O(4) quantum rotors on the honeycomb lattice

Each site of the infinite honeycomb lattice has a unit vector n with 4 components, whose squared angular momentum L² has levels l(l + 2). A site has 3 neighbours.
H = ½ Σ L_i² − 5 Σ_⟨ij⟩ n_i·n_j.
Bound the ground-state energy per site, e.

Bounds are rounded outwards (lower ones down, upper ones up). Gaps come from the printed bounds.

Write the coupling as −(15/2)n·γn, where the matrix γ has 1/3 on bonds. Then −1 ≤ γ ≤ 1, and dropping L² gives e ≥ −15/2. Next give each bond the share |γ_ij| of its ends' kinetic energy. Its ground state is rotation invariant, and there it is |γ_ij| times the pendulum L² − 15 cos θ, with cos θ = n_i·n_j, which is tridiagonal on the zonal harmonics C_l, since cos θ C_l = ((l + 2)C_(l+1) + l C_(l−1))/(2l + 2). Its off-diagonal entries are negative, so putting any positive numbers in place of the C_l bounds it by the least ratio of a row's value to its C_l. Successive ratios C_l/C_(l−1) = 0.541, 0.372, 0.265, 0.197, 0.182, 1, 1, … give at least −8.118. The shares add up to ½ per site, so e ≥ −4.059.

Completing a square gives L_i² ≥ div F_i − F_i² for any tangent field F_i. For a matrix B = b(γ), let F_i be the part of (Bn)_i tangent to the sphere, and s = n_i·(Bn)_i. Then L_i² ≥ 3(B_ii − s) + s² − (Bn)_i², and s² − 3s ≥ −9/4. What is left of H is a quadratic form in unit vectors, which its extreme eigenvalue bounds, so
e ≥ (3/2) tr b − 9/8 − ½ max(b² + 15γ),
with the trace taken per site and the maximum over −1 ≤ γ ≤ 1. Closed walks give tr γ² = 3/3² = 1/3, tr γ⁴ = 15/3⁴ and tr γ⁶ = 93/3⁶, while tr γ = tr γ³ = tr γ⁵ = 0.
b = 3.2 − 2.34γ has tr b = 3.2 and b² + 15γ = 10.24 + 0.024γ + 5.4756γ² ≤ 15.74, so e ≥ −4.195.
b = 3.83 − 2.34γ − γ² has tr b ≈ 3.49667 and b² + 15γ = 14.6689 − 2.9244γ − 2.1844γ² + 4.68γ³ + γ⁴ ≤ 15.241, so e ≥ −3.501.
b = 3.89 − 1.93γ − 0.96γ² − 0.63γ³ has tr b = 3.57 and b² + 15γ = 15.1321 − 0.0154γ − 3.7439γ² − 1.1958γ³ + 3.3534γ⁴ + 1.2096γ⁵ + 0.3969γ⁶ ≤ 15.141, so e ≥ −3.341.
The spherical model's b = √(15 − 15γ) has tr b ≥ 3.6574 by Gauss quadrature, so e ≥ −3.139, which is the spin-wave energy less 9/8, but for rounding and the error of that quadrature.

From above, independent rotors with |ψ|² = exp(κ cos θ) have ⟨cos θ⟩ = m(κ) = I₂(κ)/I₁(κ) and energy (3/8)κm − (15/2)m². At κ = 6.6, m = 0.7830 and e ≤ −2.660. If |ψ|² is the distribution of the directions of correlated Gaussian vectors, the bound is only −2.277.

The table collects the lower bounds, by the degree of b. Gaps to −2.660 are relative to the best trial state's |e|, 2.660.
method | e ≥ | gap | seconds
single bonds | −4.059 | 53% | –
degree 1 | −4.195 | 58% | 0.004
degree 2 | −3.501 | 32% | 0.01
degree 3 | −3.341 | 26% | 0.008
degree 5 | −3.199 | 20% | 0.02
degree 8 | −3.160 | 19% | 0.07
square root | −3.139 | 18% | 0.07
So −3.139 ≤ e ≤ −2.660. Second-order perturbation theory gives −(3/2 × 25)/12 ≈ −3.125, which isn't excluded. Spin waves give −15/2 + 3/2 × 3.658 ≈ −2.01, above a trial state.

With N components, the coupling scaled as N(N − 1), and the better lower bound's gap relative to the size of the upper bound:
N | factor | e ≥ (bonds) | e ≥ (square root) | e ≤ | state | gap
2 | 1/6 | −0.726 | −0.629 | −0.518 | product | 21%
3 | 1/2 | −2.076 | −1.664 | −1.401 | product | 19%
5 | 5/3 | −6.68 | −5.06 | −4.30 | product | 18%
9 | 6 | −23.51 | −17.17 | −14.97 | Gaussian | 15%
16 | 20 | −77.46 | −55.46 | −51.41 | Gaussian | 7.9%
32 | 248/3 | −317.70 | −224.70 | −216.40 | Gaussian | 3.8%